XY triangular-lattice fragment of seven spins with a mode that stretches one bond and shortens another

With Pauli matrices X, Y, Z, and no cut-off on the quanta, whose energy is the unit,
H = h + a†a + gV(a + a†), g = 0.6,
h = −0.25(X₁X₂ + Y₁Y₂ + X₂X₃ + Y₂Y₃ + X₂X₄ + Y₂Y₄ + X₃X₄ + Y₃Y₄ + X₄X₅ + Y₄Y₅ + X₅X₆ + Y₅Y₆ + X₅X₇ + Y₅Y₇ + X₆X₇ + Y₆Y₇),
V = −X₂X₃ − Y₂Y₃ + X₄X₅ + Y₄Y₅.
Enclose the lowest energy E.

Bounds are rounded outwards (lower ones down, upper ones up). Gaps come from the printed numbers.

h has the lowest level −2.514. With |A|² = A†A, dropping |a + gV|² leaves h − 0.36V² ≥ −6.491, where
V² = 4 − 2(Z₂Z₃ + Z₄Z₅) − 2(X₂X₃X₄X₅ + X₂X₃Y₄Y₅ + Y₂Y₃X₄X₅ + Y₂Y₃Y₄Y₅).
The bound ignores the commutators
C = [h, V] = 0.5i(X₁Z₂Y₃ − Y₁Z₂X₃ − X₂Z₃Y₄ + Y₂Z₃X₄ − Z₂X₃Y₄ + Z₂Y₃X₄ − X₂Z₄Y₅ + Y₂Z₄X₅ − X₃Z₄Y₅ + Y₃Z₄X₅ + X₄Z₅Y₆ − Y₄Z₅X₆ + X₄Z₅Y₇ − Y₄Z₅X₇),
D = [V, C] = X₁X₂ + Y₁Y₂ + X₅X₆ + Y₅Y₆ + X₅X₇ + Y₅Y₇ + 2(X₂X₄ + Y₂Y₄ + X₃X₄ + Y₃Y₄) + 2(X₂Z₃Z₄X₅ + Y₂Z₃Z₄Y₅ + Z₂X₃Z₄X₅ + Z₂Y₃Z₄Y₅),
C†C = 3.5 − 0.5(Z₁Z₃ − X₁X₄ − Y₁Y₄ + Z₂Z₄ + Z₂Z₅ + Z₃Z₄ + Z₃Z₅ + Z₄Z₆ + Z₄Z₇ − X₆X₇ − Y₆Y₇) + X₂X₃ + Y₂Y₃ + 0.5(X₁X₂X₃X₄ + X₁Y₂X₃Y₄ + Y₁X₂Y₃X₄ + Y₁Y₂Y₃Y₄ + X₁Z₂Z₄X₅ + Y₁Z₂Z₄Y₅ − X₂Y₃X₄Y₅ − X₂Y₃Y₄X₅ − Y₂X₃X₄Y₅ − Y₂X₃Y₄X₅ + X₂Z₃Z₅X₆ + Y₂Z₃Z₅Y₆ + Z₂X₃Z₅X₆ + Z₂Y₃Z₅Y₆ + X₂Z₃Z₅X₇ + Y₂Z₃Z₅Y₇ + Z₂X₃Z₅X₇ + Z₂Y₃Z₅Y₇ + X₂X₄X₅X₆ + X₂Y₄X₅Y₆ + Y₂X₄Y₅X₆ + Y₂Y₄Y₅Y₆ + X₂X₄X₅X₇ + X₂Y₄X₅Y₇ + Y₂X₄Y₅X₇ + Y₂Y₄Y₅Y₇ + X₃X₄X₅X₆ + X₃Y₄X₅Y₆ + Y₃X₄Y₅X₆ + Y₃Y₄Y₅Y₆ + X₃X₄X₅X₇ + X₃Y₄X₅Y₇ + Y₃X₄Y₅X₇ + Y₃Y₄Y₅Y₇) − X₂X₃X₄X₅ − Y₂Y₃Y₄Y₅ + Z₂Z₃X₄X₅ + Z₂Z₃Y₄Y₅ + 0.5(X₁Z₂Y₃X₄Z₅Y₆ − X₁Z₂Y₃Y₄Z₅X₆ − Y₁Z₂X₃X₄Z₅Y₆ + Y₁Z₂X₃Y₄Z₅X₆ + X₁Z₂Y₃X₄Z₅Y₇ − X₁Z₂Y₃Y₄Z₅X₇ − Y₁Z₂X₃X₄Z₅Y₇ + Y₁Z₂X₃Y₄Z₅X₇).

Eigenstates have ⟨[H, Va]⟩ = ⟨(C − V)a − gV²⟩ = 0. Adding cg times this and its adjoint turns the square into |a + g(1 − c)V − gcC|², and leaves h − g²[(1 + c²)V² − c(1 − c)D + c²C†C]. Its lowest level, a lower bound on E for any c, is at least −6.468 at c = 0.02, −6.461 at 0.03, −6.454 at 0.05, −6.483 at 0.1 and −6.575 at 0.15 (near the best of eleven values tried, 50 ms in all). For c = 0.05 the operator is
h − 0.3609V² + 0.0171D − 0.0009C†C.

The adiabatic bound works with the coordinate q = (a + a†)/2 instead. The zero-point energy of an oscillator of frequency κ gives a†a ≥ (1 − κ²)q² − (1 − κ)/2, and what is left can be minimized at each q. The lowest level of h + 1.2qV is concave in q, so it lies above its chords, and its slope is at most 4.8 in size. At q = −2.8, −2.4, …, 2.8 it is at least −14.025, −12.117, −10.215, −8.319, −6.438, −4.591, −2.924, −2.515, −3.188, −4.769, −6.554, −8.403, −10.28, −12.17, −14.069. With κ = 0.05 the worst piece is −0.83 − 4.725q + 0.9975q² − 0.475, at q ≈ 2.368, so E ≥ −6.901. A finer and wider grid gives −6.900 at κ = 0.05, and a coherent state at q = 2.4 gives E ≤ −6.409.

Ritz gives −3.133 with 1 quantum, −4.028 with 2, −5.210 with 4, −6.180 with 8 and −6.41642 with 16. From below, E ≥ x if every 128×128 pivot Fₙ = h + n − x − (n + 1)g²VFₙ₊₁⁻¹V is positive, where a completed square shows Fₙ ≥ n/2 for large n. With that and Ritz at 42 quanta, E is in [−6.4170668, −6.4170667] (0.5 s). Relative to the shift from h's level (≈ 3.90) the gaps are 1.9% (square), 0.95% (commutator) and 12% (adiabatic).

uncertified means | h | V² | D | C†C
lowest level at c = 0 | −0.96 | 15.36 | 3.91 | 10.42
at c = 0.05 | −0.89 | 15.53 | 3.09 | 10.46
Ritz state, with ⟨a†a⟩ ≈ 5.6 | −0.81 | 15.68 | 2.35 | 10.57

As g varies, with the lower bounds on the left:
g | square | commutator (c) | adiabatic (κ) | E | coherent state
0.15 | −2.568 | −2.548 (0.2) | −2.596 (0.85) | [−2.536, −2.535] | −2.515
0.3 | −2.845 | −2.755 (0.2) | −2.982 (0.25) | [−2.675, −2.674] | −2.550
0.45 | −4.150 | −4.088 (0.1) | −4.488 (0.1) | [−4.028, −4.027] | −4.007
0.6 | −6.491 | −6.454 (0.05) | −6.900 (0.05) | [−6.418, −6.417] | −6.409
0.9 | −13.563 | −13.547 (0.02) | −14.028 (0) | [−13.529, −13.528] | −13.519
1.2 | −23.598 | −23.589 (0.01) | −24.078 (0) | [−23.579, −23.578] | −23.575